The first electron miniband of a GaAs/AlGaAs superlattice with six layers in 14.7 nm

At zero in-plane momentum, an electron's envelope u(z) has H = −(d/dz) p (d/dz) + V, with p = (38.1/m) meV nm² for a relative mass m. These model layers repeat without end:

layer | material | d (nm) | V (meV) | m
1 | Al0.4Ga0.6As | 1 | 330 | 0.1
2 | GaAs | 4 | 0 | 0.067
3 | Al0.1Ga0.9As | 3 | 85 | 0.075
4 | Al0.4Ga0.6As | 1.2 | 330 | 0.1
5 | GaAs | 4 | 0 | 0.067
6 | Al0.1Ga0.9As | 1.5 | 85 | 0.075

Enclose miniband 1 for all Bloch vectors, in meV.

All bounds are rounded outwards (lower ones down, upper ones up). Widths, gaps and percentages come from the printed bounds.

A free (Neumann) cut lets u jump, so it can only lower the levels. A hard (Dirichlet) one forces u = 0, and can only raise them. Neither leaves any dependence on the Bloch vector. Cutting all six interfaces leaves boxes with levels V + p(jπ/d)², from j = 0 if free and j = 1 if hard. Here p ≈ 381, 569, 508, 381, 569, 508 and pπ²/d² ≈ 3760, 351, 557, 2611, 351, 2228. Rounded outwards, the free levels start 0, 0 and the hard ones 351, 351.

Cutting through the middles of layers 1 and 4 leaves two wells.

between layers | lowest free levels ≥ | lowest hard levels ≤
1 and 4 | 55.7, 198.4 | 103.7, 350.1
4 and 1 | 58.3 | 123.8

Sorted, these put miniband 1 in [55.7, 103.7] and miniband 2 above 58.3, which doesn't separate them.

Each level is certified by a count. A layer's solution with end values u and w gives ⟨H − E⟩ = a(u² + w²) − 2buw, where q = √(|E − V|/p), a = pq cot qd and b = pq/sin qd (hyperbolic if E < V). Adding these forms gives an exact Schur complement, a cyclic matrix in which neighbouring interfaces couple by −b (the last by +b if u is antiperiodic). So the levels below E number Σ ⌊qd/π⌋, over layers with E > V, plus that matrix's negative pivots (Wittrick–Williams).

By Floquet theory the bottom of miniband 1 is the first periodic level. At E = 59.1, with p and q unrounded in the later columns:

layer | E − V | q | qd | a | b
1 | −270.9 | 0.8432 | 0.843 | 467.29 | 339.33
2 | 59.1 | 0.3224 | 1.290 | 52.97 | 190.82
3 | −25.9 | 0.2258 | 0.677 | 194.47 | 157.04
4 | −270.9 | 0.8432 | 1.012 | 419.12 | 269.16
5 | 59.1 | 0.3224 | 1.290 | 52.97 | 190.82
6 | −25.9 | 0.2258 | 0.339 | 351.52 | 332.28

From the interface before layer 1, the diagonal is 818.81, 520.26, 247.44, 613.59, 472.09, 404.49 and the corner entry −332.28. These rounded entries have pivots 819, 380, 152, 451, 311, 1.4, of the same signs as the exact ones, so the count is 0 + 0 = 0 and the bottom is above 59.1.

The top of miniband 1 is the first antiperiodic level. At E = 72.5:

layer | E − V | q | qd | a | b
1 | −257.5 | 0.8221 | 0.822 | 463.199 | 341.242
2 | 72.5 | 0.3571 | 1.428 | 29.141 | 205.126
3 | −12.5 | 0.1569 | 0.471 | 181.653 | 163.241
4 | −257.5 | 0.8221 | 0.987 | 414.382 | 271.302
5 | 72.5 | 0.3571 | 1.428 | 29.141 | 205.126
6 | −12.5 | 0.1569 | 0.235 | 344.894 | 335.562

From the interface before layer 1, the diagonal is 808.093, 492.340, 210.794, 596.035, 443.523, 374.035 and the corner entry 335.562. These rounded entries have pivots 808, 348, 90.0, 300, 198, −0.31, of the same signs as the exact ones, so the count is 0 + 1 = 1 and the top is below 72.5.

Bisecting on the same count gives the levels for each choice of cut:

cut at | bottom ≥ | top ≤ | excess over the last row's width | time
every interface | 0 | 351 | 2539% | –
every barrier | 55.7 | 103.7 | 261% | 0.2 s
middle of layer 1 only | 56.1 | 84.3 | 112% | 95 ms on average
middle of layer 2 only | 56.2 | 82.2 | 95% | –
middle of layer 3 only | 51.7 | 76.5 | 86% | –
middle of layer 4 only | 57.3 | 72.6 | 15% | –
middle of layer 5 only | 55.5 | 75.2 | 48% | –
middle of layer 6 only | 49.4 | 79.0 | 123% | –
no cut | 59.19 | 72.49 | – | 79 ms

The free cut in layer 1 loses about 3.1 at the bottom. Adding γu² just after it and subtracting γu² just before it changes nothing in the uncut crystal, but makes the bound 58.38 at γ = 31, 59.19 at γ = 61 and 55.35 at γ = 120 meV nm. These γ are chosen from the uncut crystal's edge state, as about half, once and twice its p(du/dz)/u ≈ 61.1 there.

With no cut, the bottom is also at most 59.20 and the top at least 72.48, so the width lies in [13.28, 13.30]. Miniband 2 starts in [84.65, 84.66], so the gap above lies in [12.16, 12.18].